Density-matrix bounds for nitryl chloride (NO₂Cl) along its umbrella motion at N, (8e, 8o)

The model geometry is planar C2v, with these bond lengths in Å: N–Cl 1.88; each N–O 1.18. Angle: O1–N–O2 133°. The three bonds of N make equal angles θ with a plane through it, and are tilted rigidly, at fixed azimuths, to θ = 0°, 10°, 15°, 20°, 25°, 30° and 40°. At each point H is the Coulomb Hamiltonian of 8 electrons in the 8 natural orbitals of a ¹A′ CASSCF/cc-pVDZ solution, with 16 inner orbitals (11 a′, 5 a″) kept full. This finite model is defined by its integrals in double precision, and its lower bounds say nothing about the continuum.

Orbitals at 10° (Cs labels; main atomic weights):
1 (a′): π(N–O); O 2p 50%, N 2p 35%
2 (a″): σ(N–O); O 2p 59%, N 2p 39%
3 (a′): σ(N–Cl); Cl 3p 51%, N 2p 36%
4 (a″): nonbonding; O 2p 98%
5 (a′): π*(N–O); O 2p 55%, N 2p 38%
6 (a′): σ*(N–Cl); Cl 3p 42%, N 2p 25%, N 2s 15%
7 (a′): σ*(N–O); O 2p 35%, N 2s 25%, N 2p 21%
8 (a″): σ*(N–O); N 2p 43%, O 2p 34%

E(θ) is H's lowest singlet eigenvalue, in millihartree (mEh) from −663.484 hartree. The correlation energy will mean its depth below the restricted Hartree–Fock solution of H that is reached from Φ, the closed-shell determinant of these orbitals with most weight in that state. How do the lower bounds hold up along this path, and do MP2 or coupled cluster fall below them?

Energy bounds are rounded outwards (lower ones down, upper ones up), and MP2, CCSD and CCSD(T) energies towards E. The bounds' gaps, and the percentages that follow, come from the printed numbers.

⟨H⟩ is linear in the one- and two-electron density matrices (the moments), so its minimum under conditions that every state obeys is a lower bound, here certified in interval arithmetic. The minimizing moments are called the optimum. With annihilators a, occupations n = a†a and their total N, ⟨B†B⟩ ≥ 0 for any linear combination B of monomials aa (D), a†a† (Q) or a†a (G). For aaa (T1) or a†aa (T2), the three-electron terms cancel in ⟨B†B + BB†⟩ ≥ 0. The moments are spin-invariant, and obey the sum rules ⟨X(N − 8)⟩ = ⟨XS_z⟩ = 0 for X = 1 or a†a.

Full CI gives the trial state Ψ (¹A′), which is numerically exact, so the gaps below are the lower bounds' own slack.
θ | natural occupations | weight of Φ | correlation energy | E ≤
0° | 1.98 1.97 1.94 1.91 0.10 0.06 0.02 0.02 | 0.91 | 144 | −167.317
10° | 1.98 1.98 1.94 1.89 0.12 0.06 0.02 0.02 | 0.90 | 148 | −149.067
15° | 1.98 1.98 1.93 1.87 0.14 0.06 0.02 0.02 | 0.89 | 153 | −126.519
20° | 1.98 1.98 1.93 1.84 0.18 0.06 0.02 0.02 | 0.87 | 162 | −94.238
25° | 1.98 1.98 1.92 1.77 0.24 0.06 0.02 0.02 | 0.83 | 174 | −51.574
30° | 1.98 1.98 1.93 1.68 0.33 0.06 0.02 0.02 | 0.79 | 188 | 2.617
40° | 1.98 1.98 1.95 1.63 0.37 0.05 0.02 0.02 | 0.78 | 182 | 172.952

Lower bounds, with each gap as a share of the correlation energy:
θ | DQ | DQG | DQG+T1 | DQG+T1+T2
0° | −696 (367%) | −187.7 (14%) | −173.81 (4.5%) | −167.956 (0.44%)
10° | −688 (364%) | −168.46 (13%) | −155.58 (4.4%) | −149.727 (0.45%)
15° | −678 (360%) | −145.90 (13%) | −133.34 (4.5%) | −127.217 (0.46%)
20° | −664 (352%) | −113.94 (12%) | −101.61 (4.6%) | −95.010 (0.48%)
25° | −647 (342%) | −71.9 (12%) | −59.60 (4.6%) | −52.458 (0.51%)
30° | −622 (332%) | −18.1 (11%) | −5.68 (4.4%) | 1.649 (0.51%)
40° | −495 (367%) | 150.5 (12%) | 164.76 (4.5%) | 171.921 (0.57%)
mean seconds | 0.1 | 0.2 | 0.5 | 4.2

Next is the DQG optimum, uncertified. An eigenvalue is the least value of a condition's mean square over B with coefficients of norm 1 (– if above −10⁻⁵).
θ | DQG gap | largest difference from Ψ's occupations | T1 eigenvalue | T2 eigenvalue | gap closed by T1
0° | 20.383 | 0.015 | −0.0095 | −0.017 | 68%
10° | 19.393 | 0.013 | −0.0086 | −0.017 | 66%
15° | 19.381 | 0.013 | −0.0088 | −0.017 | 65%
20° | 19.702 | 0.013 | −0.0093 | −0.015 | 63%
25° | 20.326 | 0.013 | −0.010 | −0.014 | 61%
30° | 20.717 | 0.010 | −0.014 | −0.017 | 60%
40° | 22.452 | 0.034 | −0.019 | −0.028 | 64%

At 10°, Ψ has the leading weights |22220000⟩ 0.898, |22202000⟩ 0.044, |22020200⟩ 0.021 (digits are occupations of that point's natural orbitals, in order). The DQG optimum violates T1, for example on orbitals 3 [σ(N–Cl)], 4 [nonbonding], 5 [π*(N–O)] and 6 [σ*(N–Cl)]. Take B₁ = a₅↑a₄↑a₃↓ and B₂ = a₆↑a₄↑a₃↓ (braces are anticommutators).
rounded mean of | Ψ | DQG
{B₁†, B₁} = n₃↓n₄↑n₅↑ + (1−n₃↓)(1−n₄↑)(1−n₅↑) = 1 − n₃↓ − n₄↑ − n₅↑ + n₃↓n₄↑ + n₃↓n₅↑ + n₄↑n₅↑ | 0.0037 | 0.0009
{B₂†, B₂} = n₃↓n₄↑n₆↑ + (1−n₃↓)(1−n₄↑)(1−n₆↑) | 0.0040 | 0.0008
{B₁†, B₂} = [n₃↓n₄↑ − (1−n₃↓)(1−n₄↑)]a†₅↑a₆↑ = −(1 − n₃↓ − n₄↑)a†₅↑a₆↑ | −0.0023 | −0.0037
In the last column the cross term's size exceeds the Cauchy–Schwarz limit √(0.0009×0.0008) = 0.0008. For B = B₁ + B₂, ⟨B†B + BB†⟩ = 0.0009 + 0.0008 − 2×0.0037 = −0.0057, against 0.0031 in Ψ. Alone, this 2×2 block gives E ≥ −168.33, closing 0.7% of the gap.

That optimum also violates T2, for example on orbitals 2 [σ(N–O)], 4 [nonbonding], 5 [π*(N–O)] and 7, 8 [σ*(N–O)]. Take B₁ = a†₅↑a₈↑a₇↑ and B₂ = a†₄↑a₈↑a₂↑.
rounded mean of | Ψ | DQG
{B₁†, B₁} = (1−n₅↑)n₇↑n₈↑ + n₅↑(1−n₇↑)(1−n₈↑) = n₅↑ − n₅↑n₇↑ − n₅↑n₈↑ + n₇↑n₈↑ | 0.0543 | 0.0589
{B₂†, B₂} = n₂↑(1−n₄↑)n₈↑ + (1−n₂↑)n₄↑(1−n₈↑) | 0.0051 | 0.0025
{B₁†, B₂} = [n₈↑ + (1−n₈↑)]a†₄↑a†₇↑a₅↑a₂↑ = a†₄↑a†₇↑a₅↑a₂↑ | −0.0112 | −0.0161
In the last column the cross term's size exceeds the Cauchy–Schwarz limit √(0.0589×0.0025) = 0.0121. For B = B₁ + 3B₂, ⟨B†B + BB†⟩ = 0.0589 + 9×0.0025 − 6×0.0161 = −0.0152, against 0.0330 in Ψ. Alone, this 2×2 block gives E ≥ −168.38, closing 0.4% of the gap.

At 40°, where the DQG gap is largest in mEh, Ψ has the leading weights |22220000⟩ 0.780, |22202000⟩ 0.168, |22020200⟩ 0.012. The DQG optimum violates T1, for example on orbitals 3 [σ(N–Cl)], 4 [nonbonding] and 5 [π*(N–O)]. Take B₁ = a₄↓a₄↑a₃↑ and B₂ = a₅↓a₅↑a₃↑.
rounded mean of | Ψ | DQG
{B₁†, B₁} = n₃↑n₄↑n₄↓ + (1−n₃↑)(1−n₄↑)(1−n₄↓) = 1 − n₃↑ − n₄↑ − n₄↓ + n₃↑n₄↑ + n₃↑n₄↓ + n₄↑n₄↓ | 0.799 | 0.805
{B₂†, B₂} = n₃↑n₅↑n₅↓ + (1−n₃↑)(1−n₅↑)(1−n₅↓) | 0.187 | 0.153
{B₁†, B₂} = [n₃↑ + (1−n₃↑)]a†₄↑a†₄↓a₅↓a₅↑ = a†₄↑a†₄↓a₅↓a₅↑ | −0.374 | −0.358
In the last column the cross term's size exceeds the Cauchy–Schwarz limit √(0.805×0.153) = 0.351. For B = 2B₁ + 5B₂, ⟨B†B + BB†⟩ = 4×0.805 + 25×0.153 − 20×0.358 = −0.115, against 0.391 in Ψ. Alone, this 2×2 block gains next to nothing.

That optimum also violates T2, for example on orbitals 4 [nonbonding], 5 [π*(N–O)] and 6 [σ*(N–Cl)]. Take B₁ = a†₄↓a₆↑a₅↑ and B₂ = a†₆↓a₅↑a₄↑.
rounded mean of | Ψ | DQG
{B₁†, B₁} = (1−n₄↓)n₅↑n₆↑ + n₄↓(1−n₅↑)(1−n₆↑) = n₄↓ − n₄↓n₅↑ − n₄↓n₆↑ + n₅↑n₆↑ | 0.7993 | 0.8004
{B₂†, B₂} = n₄↑n₅↑(1−n₆↓) + (1−n₄↑)(1−n₅↑)n₆↓ | 0.0064 | −0.0009
{B₁†, B₂} = [n₅↑ + (1−n₅↑)]a†₆↑a†₆↓a₄↓a₄↑ = a†₆↑a†₆↓a₄↓a₄↑ | 0.0312 | 0.0463
The last column's −0.0009 for B₂ is already impossible, and the cross term makes it worse. For B = B₁ − 10B₂, ⟨B†B + BB†⟩ = 0.8004 − 100×0.0009 − 20×0.0463 = −0.2156, against 0.8153 in Ψ. Alone, this 2×2 block gains next to nothing.

MP2, CCSD (iterated from the CISD amplitudes) and CCSD(T) are floating-point values for the same H, on the restricted Hartree–Fock solution that Φ relaxes to.
θ | HOMO–LUMO gap (hartree) | MP2 | CCSD | CCSD(T)
0° | 0.63 | −138.4 | −164.2 | −166.49
10° | 0.58 | −117.9 | −145.8 | −148.24
15° | 0.53 | −92.6 | −122.9 | −125.66
20° | 0.49 | −55.9 | −90.0 | −93.31
25° | 0.43 | −6.9 | −46.4 | −50.58
30° | 0.39 | 55.1 | 9.0 | 3.69
40° | 0.37 | 227.7 | 181.6 | 174.74
All the values shown lie above the upper bounds, and so above E.

One point's lower bound and another's upper bound enclose E(40°) − E(0°), which the trial energies put at 340.269.
conditions | at least | at most | width over that
DQG | 150.5 − (−167.317) = 317.817 | 172.952 − (−187.7) = 360.652 | 13%
DQG+T1 | 164.76 − (−167.317) = 332.077 | 172.952 − (−173.81) = 346.762 | 4.3%
DQG+T1+T2 | 171.921 − (−167.317) = 339.238 | 172.952 − (−167.956) = 340.908 | 0.49%
DQG+T1 proves that 0° is the lowest of these points in this orbital space, whereas DQG cannot rule out 10°.